A spin-1 Coulomb problem with Weyl spin–orbit coupling, in a Zeeman field

In effective atomic units, H = ½p² + S·p − ½S_z − 1/r, with spin-1 matrices S. Enclose E, the lowest level with J_z = L_z + S_z = 2, in the 3D continuum.

Bounds are rounded outwards (lower ones down, upper ones up). Gaps and percentages come from the printed numbers.

Without the attraction, H₀ has the lowest band ½p² − √(p_x² + p_y² + (p_z − 0.5)²). At its minimum the spin lies along the field, and the energy is E₀ = −1²/2 − 0.5 = −1.

Absorbing the coupling into a matrix gauge field costs at most (1 + 1)/2, so the diamagnetic inequality gives E ≥ −0.5 − 1 − 0.5 = −2. Giving 0.165p² to the attraction puts its lowest level in this sector, n = 2, at −0.125/0.33. Then the band of H₀ − 0.165p² starts at −1²/1.34 − 0.5 = −167/134. Together, E ≥ −1.6251. From above, the trial function r e^(−λr) with nℓ, m, spin = 2p, 1, +1 has ⟨H⟩ = 0.5λ² − 0.5λ − 0.5, and λ = 0.5 gives E ≤ −0.625.

To prove E ≥ ε, show that H − ε has no negative eigenvalue. For a share t of the kinetic energy, write H − ε = [t(p² + λ²)/2 − 1/r] + W. The bracket is diagonal in the Sturmians, which are Coulomb functions with the common exponent λ and ⟨1/r⟩ = 1, here times i^ℓ. Its entries are tλn − 1, with n = radial nodes + ℓ + 1, so only the first few are negative. If W ≥ 0, then W ≥ WP(PWP)⁻¹PW for any projector P (Aronszajn), and with P on a few Sturmians that leaves a finite matrix. For one function φ, with w = ⟨s, Wφ⟩ on each Sturmian s, the determinant changes sign, so that one negative eigenvalue is lifted, if ⟨φ, Wφ⟩ + Σw²/(tλn − 1) < 0. Sturmians left out of a table have w = 0.

Take t = 0.31, λ = 1.3 and ε = −1.49. Then the band of H₀ − 0.155p² starts at −1²/1.38 − 0.5 = −169/138. That is at least ε + tλ²/2 = −1.22805, so W ≥ 0. For the single Sturmian φ with nℓ, m, spin = 2p, 1, +1,
  Wφ = [1.794/r + 0.645 + S·p − ½S_z]φ.
The table has each operator's element between s and φ at λ = 1. By scaling, w is their sum with the weights 0.645/1.3 ≈ 0.49615, 1 and −0.5/1.3 ≈ −0.38462, plus 1.794 for s = φ.
s (nℓ, m, spin) | overlap | S·p | S_z | w | tλn − 1 | w²/(tλn − 1)
2p, 1, +1 | 2 | 0 | 2 | 2.017 | −0.194 | −20.97
3p, 1, +1 | −1 | 0 | −1 | −0.1115 | 0.209 | 0.05948
3d, 2, 0 | 0 | −√2 | 0 | −1.414 | 0.209 | 9.566
3d, 1, +1 | 0 | 1 | 0 | 1.000 | 0.209 | 4.785
The last column and ⟨φ, Wφ⟩ = 2.017 add up to −4.5 < 0. That lifts the bracket's only negative entry, so E ≥ −1.49.

Now P takes all Sturmians with n ≤ N. The upper bound is Rayleigh–Ritz's in the same shells, with its own λ, and both are checked in interval arithmetic.
N | functions | λ | t | lower | upper | gap/binding | seconds, given λ
2 | 1 | 1.4 | 0.28 | −1.49 | −0.62 | 3.6 | 0.009
3 | 4 | 1.3 | 0.26 | −1.40 | −1.02 | 1.6 | 0.009
4 | 10 | 1.5 | 0.18 | −1.323 | −1.184 | 0.58 | 0.009
6 | 31 | 1.2 | 0.19 | −1.255 | −1.2350 | 0.083 | 0.01
8 | 64 | 1.2 | 0.18 | −1.2421 | −1.24032 | 0.0074 | 0.01
11 | 136 | 1.2 | 0.18 | −1.240961 | −1.240917 | 1.8e-4 | 0.03
15 | 274 | 1.2 | 0.18 | −1.24093504 | −1.24093472 | 1.3e-6 | 0.09
21 | 571 | 1.2 | 0.18 | −1.24093486196 | −1.24093486177 | 7.9e-10 | 0.4
The binding energy obeys 0.24093486177 ≤ E₀ − E ≤ 0.24093486196, and relative gaps use its lower end. The earlier lower bounds fall short of the best upper one by 315% (diamagnetic inequality), 159% (shared kinetic energy) and 103% (one-function projection).

Perturbation theory from −1/8 adds −0.5 at first order, and −1.5 (ℓ = 2) at second order. Its total, −2.125, is below the best lower bound by 367% of the binding energy.

Keeping only the lowest angular momenta, at N = 11 and the same λ, with t searched afresh:
max ℓ | its weight in ψ at N = 21 (uncertified) | lower | upper
1 | 0.2849 | −1.49 | −0.62
2 | 0.4032 | −1.40 | −1.04
3 | 0.2195 | −1.308 | −1.202
4 | 0.0707 | −1.264 | −1.2321
5 | 0.0173 | −1.2456 | −1.2390

The best Ritz function's moments (uncertified), with the first trial's in brackets, are ⟨1/r⟩ ≈ 0.427 (0.250), ⟨r⟩ ≈ 2.83 (5.00), ⟨S·p⟩ ≈ −1.18 (0) and ⟨S_z⟩ ≈ 0.872 (1.00).

Other levels, bounded the same way:
sector | level | lower | upper | level − E ≥ | ≤
J_z = 1 | 1 | −1.69589 | −1.69588 | −0.45496 | −0.45494
J_z = 0 | 1 | −1.41483 | −1.41482 | −0.17390 | −0.17388
J_z = −1 | 1 | −1.17169 | −1.17168 | 0.06924 | 0.06926

The sector's lowest level of H + gS_z is concave in g, and its slope is the mean ⟨S_z⟩. So the chords between lower bounds at ±g and E ≤ −1.24093486177 enclose that mean.
g | lower at g | lower at −g | mean ≥ | ≤
0.1 | −1.15530879040 | −1.32935308194 | 0.856 | 0.885
0.01 | −1.23223181522 | −1.24966552253 | 0.8703 | 0.8731
0.002 | −1.23919201537 | −1.24267881299 | 0.87142 | 0.87198